Bosons in a Landau level at ν = 100 with V₀ and V₂ repulsion: bounds in the thermodynamic limit

Bosons are restricted to a Landau level of the infinite plane, at filling ν = 100. Pairs of relative angular momentum m have the energies V₀ = 1 and V₂ = 0.75, and the others none. The magnetic length is 1. Bound e, the least energy per particle of a translation-invariant state.

Bounds are rounded outwards (lower ones down, upper ones up). Gaps come from the printed numbers.

Uncorrelated bosons have e₀ = 2ν Σ V_m = 350. A condensate with one vortex per cell has e = ν Σ_G u(G) over the reciprocal lattice, with u = Σ V_m L_m(G²) exp(−G²/2) = (7/4 − (3/2) G² + (3/8) G⁴) exp(−G²/2). Averaged over translations, these bound e from above. Each u is taken at the unrounded G, and r collects the further shells and the rounding.
Triangular, G ≈ 0, 2.69, 4.67, 5.39: 100·[1.75 + 6·0.282 + 6·0.00276 + 6·0.000137 + r] ≤ 345.89, with r ≈ −0.0005.
Square, G ≈ 0, 2.51, 3.54, 5.01: 100·[1.75 + 4·0.308 + 4·0.0787 + 4·0.000701 + r] ≤ 330.03, with r ≈ 0.0006.
Rectangular of aspect 2.5 (the best of 32 further shapes), G ≈ 0, 1.59, 3.17, 3.96: 100·[1.75 + 2·0.0993 + 2·0.161 + 2·0.0275 + r] ≤ 237.57, with r ≈ 0.0501.

The pair projector on m has the Fourier transform 4π L_m(q²) exp(−q²/2), with Laguerre's L_m. A positive-definite interaction costs at least its Hartree energy less its self-energy, which for that projector is ν − (−1)^m per particle. Pairs with odd m don't occur, so their energies can be changed freely, and the others can be lowered. So use any pair energies w_m with w_m ≤ V_m for even m and P(x) = Σ w_m L_m(x) ≥ 0 for x = q² ≥ 0. Then e ≥ 99 Σ_even w_m + 101 Σ_odd w_m.
With w₀, …, w₃ = 1, 0.218, 0.75, 0, Σ w_m L_m(x) = 1.968 − 1.718 x + 0.75 x²/2!. An exact root count shows P ≥ 0, with a local minimum of 0.00032 at q ≈ 1.51. So e ≥ 99·1.75 + 101·0.218 ≥ 195.26.
With w₀, …, w₅ = 1, 0.15, 0.75, 0.24, 0, −0.02, Σ w_m L_m(x) = 2.12 − 2.27 x + 1.27 x²/2! − 0.04 x³/3! − 0.1 x⁴/4! + 0.02 x⁵/5!. An exact root count shows P ≥ 0, with local minima of 0.0029 at q ≈ 1.39 and 2.6 at q ≈ 4.05. So e ≥ 99·1.75 + 101·0.37 ≥ 210.62.

The table gives nearly the best such bound, with w_m to six places, as more m are used, so its rows are separate certificates that can beat the more coarsely rounded working above. It also describes the dual optimum (uncertified): the rings where P = 0, which carry all its structure factor, and its pairs per particle in each channel, which would be 200 without correlations.
m ≤ | e ≥ | gap | first rings, q | pairs, m = 0, 2, … | time
1 | 99.00 | 123% | – | 99.0 | 0.2 s
3 | 195.29 | 38% | 1.51 | 177, 23.9 | 0.7 s
5 | 211.32 | 23% | 1.39, 4.13 | 205, 8.25, 261 | 0.7 s
7 | 211.32 | 23% | 1.39, 4.13 | 206, 7.77, 260, 244 | 0.6 s
9 | 212.18 | 23% | 1.38, 3.99 | 208, 5.90, 245, 346 | 0.6 s
13 | 212.29 | 22% | 1.38, 3.97 | 208, 5.31, 243, 351 | 0.5 s
21 | 212.44 | 22% | 1.38, 3.92, 4.82 | 208, 5.41, 242, 356 | 0.9 s
33 | 212.49 | 22% | 1.38, 3.90, 4.74 | 208, 5.43, 241, 357 | 0.5 s
So 212.49 ≤ e ≤ 237.57, with the lower bound from the row m ≤ 33, whose own certificate isn't printed. Gaps are shares of e₀ − 237.57 = 112.43, and include the trial state's error.

Other fillings, with m ≤ 21:
ν | e ≥ | e ≤ | best state tried
2/3 | 0.49 | 1.59 | rectangular of aspect 2.5
3/2 | 2.14 | 3.57 | rectangular of aspect 2.5
3 | 5.22 | 7.13 | rectangular of aspect 2.5
6 | 11.54 | 14.26 | rectangular of aspect 2.5
20 | 41.40 | 47.52 | rectangular of aspect 2.5